An electron and a repulsive charge in a 120° wedge of a ball: hypervirial bounds

In effective atomic units, H = −½∇² + 1/r acts in the 3D continuum region r < 12, 0 < φ < 2π/3, with ψ = 0 at r = 12 and ψ = 0 on the flat part of the boundary. The wave function is regular at r = 0. Use moments of the density to locate E, the lowest level with the angular factor (sin θ)^(3/2) sin(3φ/2), and its force on the wall at r = R = 12, meaning −∂E/∂R at fixed potential. Levels are counted within that sector.

Bounds, including intermediate ones, are rounded outwards (lower ones down, upper ones up), and the e at which the search starts is rounded down. Gaps come from the printed numbers.

With r = 12x and e = 288E, u = r × (radial function) obeys −u″ + Qu = eu, where Q = (15/4)/x² + 24/x. Let ∫u² dx = 1 and w = u′(1)². For g(0) = 0, the commutator with g∂ + ∂g gives ⟨Dg⟩ = g(1)w, where Dg = ½g‴ + 2(e − Q)g′ − Q′g. So
  g = x: w = 2e − 24⟨1/x⟩
  g = x²: w = 4e⟨x⟩ − (15/2)⟨1/x⟩ − 72
  g = x³: w = 6e⟨x²⟩ − 12 − 120⟨x⟩
  g = x⁴: w = 8e⟨x³⟩ − (21/2)⟨x⟩ − 168⟨x²⟩
  g = x⁵: w = 10e⟨x⁴⟩ − 216⟨x³⟩
  g = x⁶: w = 12e⟨x⁵⟩ + (45/2)⟨x³⟩ − 264⟨x⁴⟩
  g = x⁷: w = 14e⟨x⁶⟩ + 60⟨x⁴⟩ − 312⟨x⁵⟩
  g = x⁸: w = 16e⟨x⁷⟩ + (231/2)⟨x⁵⟩ − 360⟨x⁶⟩
If Dg > 0 inside and g(1) ≤ 0, the two sides have opposite signs, so no level has that e. Dg is linear in e, so checking two energies excludes all between. The windows below are placed knowing the levels, from local-energy bounds.

Since 1/r ≥ 1/12, and the lowest level without it is at least 0.09157, E ≥ 0.1749. The search therefore starts at e = 50.

g = 97x − 719x² + 2215x³ − 3323x⁴ + 2376x⁵ − 646x⁶ has g(1) = 0 and
  x·Dg = e(194x − 2876x² + 13290x³ − 26584x⁴ + 23760x⁵ − 7752x⁶) + 6129/2 + 25188x − (461817/2)x² + 558264x³ − 527751x⁴ + 170544x⁵.
At e = 50 that is 6129/2 + 34888x − (749417/2)x² + 1222764x³ − 1856951x⁴ + 1358544x⁵ − 387600x⁶, which stays above 0.9 on 0 < x < 1, coming closest near x = 1.
At e = 59 that is 6129/2 + 36634x − (801185/2)x² + 1342374x³ − 2096207x⁴ + 1572384x⁵ − 457368x⁶, which stays above 0.16 on 0 < x < 1, coming closest near x = 0.75.
This excludes 50 ≤ e ≤ 59.

g = 5x − 16x² − 37x³ + 298x⁴ − 590x⁵ + 481x⁶ − 141x⁷ has g(1) = 0 and
  x·Dg = e(10x − 64x² − 222x³ + 2384x⁴ − 5900x⁵ + 5772x⁶ − 1974x⁷) + 1596x + 1311x² − 50064x³ + (276525/2)x⁴ − 135444x⁵ + 43992x⁶.
At e = 59 that is 2186x − 2465x² − 63162x³ + (557837/2)x⁴ − 483544x⁵ + 384540x⁶ − 116466x⁷, which stays above 1.5x on 0 < x < 1, coming closest near x = 0.47.
At e = 60 that is 2196x − 2529x² − 63384x³ + (562605/2)x⁴ − 489444x⁵ + 390312x⁶ − 118440x⁷, which stays above 0.18x on 0 < x < 1, coming closest near x = 0.75.
This excludes 59 ≤ e ≤ 60.

g = 9x − 113x² + 614x³ − 1827x⁴ + 3144x⁵ − 3098x⁶ + 1617x⁷ − 346x⁸ has g(1) = 0 and
  x·Dg = e(18x − 452x² + 3684x³ − 14616x⁴ + 31440x⁵ − 37176x⁶ + 22638x⁷ − 5536x⁸) + 1263/2 + 768x − (108993/2)x² + 306936x³ − 748809x⁴ + 914892x⁵ − 544467x⁶ + 124560x⁷.
At e = 79 that is 1263/2 + 2190x − (180409/2)x² + 597972x³ − 1903473x⁴ + 3398652x⁵ − 3481371x⁶ + 1912962x⁷ − 437344x⁸, which stays above 0.64 on 0 < x < 1, coming closest near x = 0.57.
At e = 90 that is 1263/2 + 2388x − (190353/2)x² + 638496x³ − 2064249x⁴ + 3744492x⁵ − 3890307x⁶ + 2161980x⁷ − 498240x⁸, which stays above 0.85 on 0 < x < 1, coming closest near x = 0.85.
This excludes 79 ≤ e ≤ 90.

Local-energy bounds show that the lowest level is the only one between e = 60 and 79, with the next Δ ≈ 55.0 higher. For each degree of g, linear programs extend chains of excluded windows inwards from those two values until the steps become small, each aimed part of the way to the known level and checked exactly. On what is left, any g with g(1) = 1 puts w between the extremes of Dg.
degree | new windows | e ≥ | e ≤ | gap/Δ | w ≥ | w ≤ | seconds
4 | 0 | 60 | 79 | 0.35 | 64 | 119 | 0.06
6 | 0 | 60 | 79 | 0.35 | 84 | 118 | 0.08
8 | 10 | 61.3 | 68.0 | 0.12 | 86 | 99 | 0.2
10 | 11 | 64.7 | 66.3 | 0.029 | 92.7 | 95.3 | 0.3
12 | 16 | 65.180 | 65.251 | 0.0013 | 93.37 | 93.50 | 0.6
14 | 13 | 65.2182 | 65.2219 | 6.7e-5 | 93.4438 | 93.4503 | 0.7
The best of these give 0.226452 ≤ E ≤ 0.226465, and the force w/(2R³) = w/3456 lies between 0.0270381 and 0.0270401.

The eigenfunction has e ≈ 65.220, ⟨1/x⟩ ≈ 1.5414, ⟨x⟩ ≈ 0.67850 and ⟨x²⟩ ≈ 0.47753 (uncertified), so the first relation reads w ≈ 130.440 − 36.994 ≈ 93.4.